A sum of squares for the transverse-field Ising model on an infinite chain with second-neighbour bonds

Each site has a spin ½ with Pauli matrices X, Y, Z, and a string is a product of these. H is the sum of h over all shifts of the site numbers. Enclose the ground-state energy per site, e₀, for
  (a) h = 4Z₁Z₂ + 4Z₁Z₃ − X₁
  (b) h = −4Z₁Z₂ − Z₁Z₃ − 5X₁
  (c) h = Z₁Z₂ + Z₁Z₃ − 2X₁

Bounds are rounded outwards (lower ones down, upper ones up). Unless stated otherwise, percentages come from the rounded numbers as printed.

(a) Giving each term its own lowest eigenvalue, e₀ ≥ −9. The aim is to write the energy as a constant plus squares A†A, whose means cannot be negative. H is unchanged by shifts. Average the ground state over them, and write ≃ between operators that then have equal means. In A†A, two strings with real coefficients leave a cross term only if they commute, and a relative factor i reverses that. Take
  A₁ = 4 + 10Z₁Z₂ + 3Z₁Z₃ + X₁ + 10Z₂Z₃ − 4iY₁Z₂
    A₁†A₁ = 242 + 148Z₁Z₂ + 224Z₁Z₃ − 72X₁ + 140Z₂Z₃ − 4X₁Z₂Z₃ ≃ 242 + 288Z₁Z₂ + 224Z₁Z₃ − 72X₁ − 4X₁Z₂Z₃
Let W = A₁†A₁, and compare it with the energy term by term:
operator | coefficient in W | in 72h
Z₁Z₂ | 288 | 288
Z₁Z₃ | 224 | 288
X₁ | −72 | −72
X₁Z₂Z₃ | −4 | 0
1 | 242 | 0
So 72h ≃ W − 242 + 64Z₁Z₃ + 4X₁Z₂Z₃. As ⟨W⟩ ≥ 0 and no string's mean exceeds 1 in size, e₀ ≥ (−242 − 64 − 4)/72 = −155/36 ≥ −4.3056.

For an upper bound, take the uniform mixture with Z₁Z₂ = Z₁Z₃ = −1, repeated every two sites. Only products of the fixed strings have nonzero means, so ⟨X₁⟩ = ⟨X₂⟩ = 0, ⟨Z₂Z₃⟩ = 1, ⟨Z₂Z₄⟩ = −1. The terms of h and of its shift by 1 give e₀ ≤ [4·(−1) + 4·(−1) + 4 + 4·(−1)]/2 = −4.

Hence −4.3056 ≤ e₀ ≤ −4, a gap of 7.6% of the trial energy's depth below the spectrum's mean (at 0). A ring of 12 sites gives −4.063 (uncertified).

(b) Term by term, e₀ ≥ −10. Average as before. Take
  A₁ = 6 − 5Z₁Z₂ − 4X₂ + iY₁Z₂ + iY₁Z₃ − iZ₂Y₃ − iZ₂Y₄ + iZ₃Y₄
    A₁†A₁ = 82 − 60Z₁Z₂ − 48X₂ − 10X₁ − 10X₁Z₂Z₃ − 8Y₁Y₂ + 8Y₂Y₃ + 8Y₂Y₄ − 2Y₁Y₃ + 2Y₃Y₄ ≃ 82 − 60Z₁Z₂ − 58X₁ − 10X₁Z₂Z₃ + 2Y₁Y₂ + 6Y₁Y₃
  A₂ = 6Z₁Z₂ − 3Z₁Z₃ − 6Z₂Z₃ + 3X₃ − 3iY₁Z₂ + 2iY₁Z₃ + 6iZ₂Y₃
    A₂†A₂ = 139 − 84Z₂Z₃ − 72Z₁Z₃ − 48X₁ + 42X₁Z₂Z₃ + 36Z₁Z₂ − 72X₃ − 24Y₁Y₃ ≃ 139 − 48Z₁Z₂ − 72Z₁Z₃ − 120X₁ + 42X₁Z₂Z₃ − 24Y₁Y₃
Let W = 4A₁†A₁ + A₂†A₂:
operator | in W | in 72h
Z₁Z₂ | 4·(−60) − 48 = −288 | −288
Z₁Z₃ | −72 | −72
X₁ | 4·(−58) − 120 = −352 | −360
X₁Z₂Z₃ | 4·(−10) + 42 = 2 | 0
Y₁Y₂ | 4·2 = 8 | 0
Y₁Y₃ | 4·6 − 24 = 0 | 0
1 | 4·82 + 139 = 467 | 0
So 72h ≃ W − 467 − 8X₁ − 2X₁Z₂Z₃ − 8Y₁Y₂. Thus e₀ ≥ (−467 − 8 − 2 − 8)/72 = −485/72 ≥ −6.7362.

For an upper bound, take the state (unnormalized, with Z = 1 on ↑), repeated every two sites:
  |↑↑⟩ + 2|↑↓⟩ + 2|↓↑⟩ + 7|↓↓⟩ on sites 2 and 3, with ⟨X₂⟩ = ⟨X₃⟩ = 16/29, ⟨Z₂⟩ = ⟨Z₃⟩ = −24/29, ⟨Z₂Z₃⟩ = 21/29
A term's mean is the product of its parts' means in the blocks. The terms of h and of its shift by 1 give e₀ ≤ [−4·(−24/29)·(−24/29) − (−24/29)·(−24/29) − 5·(16/29) − 4·(21/29) − (−24/29)·(−24/29) − 5·(16/29)]/2 = −5266/841 ≤ −6.2615.

Hence −6.7362 ≤ e₀ ≤ −6.2615, a gap of 7.6% of the trial energy's depth below the spectrum's mean (at 0). A ring of 12 sites gives −6.322. Of the unrounded lower bound's slack in that ring, in shares rounded to add up, the squares in turn hold 36%, 18%, and the leftover terms 46%.

(c) Term by term, e₀ ≥ −4. Average as before. Take
  A₁ = 6 − 2Z₁Z₂ + 3Z₂Z₄ − 6X₂ + 3iY₁Z₂
    A₁†A₁ = 94 − 24Z₁Z₂ + 36Z₂Z₄ − 72X₂ − 12Z₁Z₄ − 12X₁ − 36Y₁Y₂ ≃ 94 − 24Z₁Z₂ + 36Z₁Z₃ − 84X₁ − 12Z₁Z₄ − 36Y₁Y₂
  A₂ = 2 + 5Z₂Z₄ + 4Z₃Z₄ − 4iY₂Z₄ − 3iY₃Z₄ + 2Z₁Z₄
    A₂†A₂ = 74 + 20Z₂Z₄ + 16Z₃Z₄ + 8Z₁Z₄ + 40Z₂Z₃ − 40X₂ + 20Z₁Z₂ − 24X₃ + 16Z₁Z₃ + 24Y₂Y₃ ≃ 74 + 36Z₁Z₃ + 76Z₁Z₂ + 8Z₁Z₄ − 64X₁ + 24Y₁Y₂
Let W = 2A₁†A₁ + 3A₂†A₂:
operator | in W | in 180h
Z₁Z₂ | 2·(−24) + 3·76 = 180 | 180
Z₁Z₃ | 2·36 + 3·36 = 180 | 180
X₁ | 2·(−84) + 3·(−64) = −360 | −360
Z₁Z₄ | 2·(−12) + 3·8 = 0 | 0
Y₁Y₂ | 2·(−36) + 3·24 = 0 | 0
1 | 2·94 + 3·74 = 410 | 0
So 180h ≃ W − 410. As ⟨W⟩ ≥ 0, e₀ ≥ −41/18 ≥ −2.2778.

For an upper bound, start from the state with X₁ = X₂ = 1, repeated every two sites. With c = cos θ and s = sin θ, U = exp(iθG/2) has U†PU = cP + i·sPG if P anticommutes with G. Apply U, with all its repeats, in turn for
  G = Y₂Z₃, c₁ = 24/25, s₁ = −7/25
  G = Z₁Y₂, c₂ = 40/41, s₂ = −9/41
Only products of the fixed strings have nonzero means in the starting state, so ⟨Z₁Z₂⟩ = c₁s₂ = −216/1025, ⟨Z₁Z₃⟩ = 0, ⟨X₁⟩ = ⟨X₂⟩ = c₁c₂ = 192/205, ⟨Z₂Z₃⟩ = s₁c₂ = −56/205, ⟨Z₂Z₄⟩ = c₁s₁c₂s₂ = 12096/210125. The terms of h and of its shift by 1 give e₀ ≤ [−216/1025 − 2·(192/205) − 56/205 + 12096/210125 − 2·(192/205)]/2 ≤ −2.0863.

Hence −2.2778 ≤ e₀ ≤ −2.0863, a gap of 9.2% of the trial energy's depth below the spectrum's mean (at 0). A ring of 12 sites gives −2.192. The squares hold 60%, 40%.